Anisotropic chiral Rabi model with a Kerr term: lowest level of a sector

A doublet (σz = ±1, σ₊ = σ₋† = |↑⟩⟨↓|) couples to untruncated oscillators a and b. In units of a's quantum,
H = a†a + 1.25b†b + 0.25σz + 0.1a†²a² + 0.4(aσ₊ + a†σ₋) + 0.2(b†σ₊ + bσ₋).
Enclose the lowest energy E among the states that H connects to |0,0,↓⟩ (no quanta in a, none in b).

Bounds are rounded outwards (lower ones down, upper ones up). Gaps, misses and percentage errors come from the printed numbers.

aσ₊ annihilates |0,0,↓⟩, and b†σ₊ and a†σ₋ alternately generate |0,0,↓⟩, |0,1,↑⟩, |1,1,↓⟩, |1,2,↑⟩, |2,2,↓⟩, …. In this chain d(n) = ⟨n|H|n⟩ and β(n) = ⟨n−1|H|n⟩², counting sites from 0.
|j,j,↓⟩: d(2j) = j + 1.25j − 0.25 + 0.1j(j−1) = 0.1j² + 2.15j − 0.25, β(2j) = 0.16j.
|j,j+1,↑⟩: d(2j+1) = j + 1.25(j+1) + 0.25 + 0.1j(j−1) = 0.1j² + 2.15j + 1.5, β(2j+1) = 0.04(j+1).
Thus d = −0.25, 1.5, 2, 3.75, 4.45, 6.2, 7.1, 8.85, … and β = 0, 0.04, 0.16, 0.08, 0.32, 0.12, 0.48, 0.16, ….

For any weight q > 0, a link can lower the energy by at most qψ(n)² + (β/q)ψ(n−1)², by a completed square. So H ≥ diag R, with R(n) = d(n) − q(n) − β(n+1)/q(n+1) and q(0) = 0. The weights q(2j) = 1.6j and q(2j+1) = 1.6(j+1) give
R(2j) = 0.1j² + 2.15j − 0.25 − 1.6j − 0.025 = 0.1j² + 0.55j − 0.275,
R(2j+1) = 0.1j² + 2.15j + 1.5 − 1.6(j+1) − 0.1 = 0.1j² + 0.55j − 0.2.
So R = −0.275, −0.2, 0.375, 0.45, 1.225, … and E ≥ R(0) = −0.275.

Now keep sites 0 to 3 exact. Beyond site 3, R(n) ≥ R(4) = 1.225 ≥ x = −0.2736, so there the pivots of H − x, eliminated inwards by p(n) = d(n) − x − β(n+1)/p(n+1), are at least q(n). From q(4) = 3.2, rounding down:
p(3): 4.0236 − 0.32/3.2 → 3.9236
p(2): 2.2736 − 0.08/3.9236 → 2.2532
p(1): 1.7736 − 0.16/2.2532 → 1.7025
p(0): 0.0236 − 0.04/1.7025 → 0.0001
All are positive, so E ≥ −0.2736. The state ψ = (50, −6, 1) has Σψ² = 2537 and Σdψ² = −625 + 54 + 2 = −569, and the links subtract 2(300√0.04 + 6√0.16) ≥ 124.8, so ⟨H⟩ ≤ (−569 − 124.8)/2537 ≤ −0.2734.

The coupling lowers the level by S = d(0) − E ≈ 0.0235. Each row is a separate certificate, whose pivots keep more digits than the worked ones.
last site kept | lower (pivots) | upper (chain cut there) | gap/S | time
1 | −0.2739 | −0.2725 | 0.060 | 3 ms
2 | −0.273498 | −0.273486 | 5.1e-4 | 3 ms
3 | −0.27349511 | −0.27349489 | 9.4e-6 | 3 ms
4 | −0.2734950385 | −0.2734950376 | 3.8e-8 | 4 ms

The bound −0.275 misses by 6.4% of S, of which 86% is ⟨R⟩ − R(0) and 14% the dropped squares. Uncertified, ⟨a†a⟩ ≈ 4.31e-4, ⟨b†b⟩ ≈ 0.0140 and ⟨σz⟩ ≈ −0.973.

Second-order perturbation theory about site 0 gives −0.25 − 0.04/1.75 ≈ −0.2728571, which is too high by 2.7% of S. Fourth order adds (0.04/1.75²)(0.04/1.75 − 0.16/2.25) ≈ −0.0006303, and the sum, −0.2734874, is too high by 0.033% of S.

With the couplings scaled by λ, new round weights, and the miss and S taken from each row's upper bound:
λ | bound from the least R | E | its miss/S
0.25 | −0.252000 | [−0.251432, −0.251431] | 40%
0.5 | −0.256250 | [−0.255754, −0.255753] | 8.6%
1.5 | −0.30625 | [−0.30471, −0.30470] | 2.8%
2 | −0.3780 | [−0.3520, −0.3519] | 26%
3 | −0.5380 | [−0.5096, −0.5095] | 11%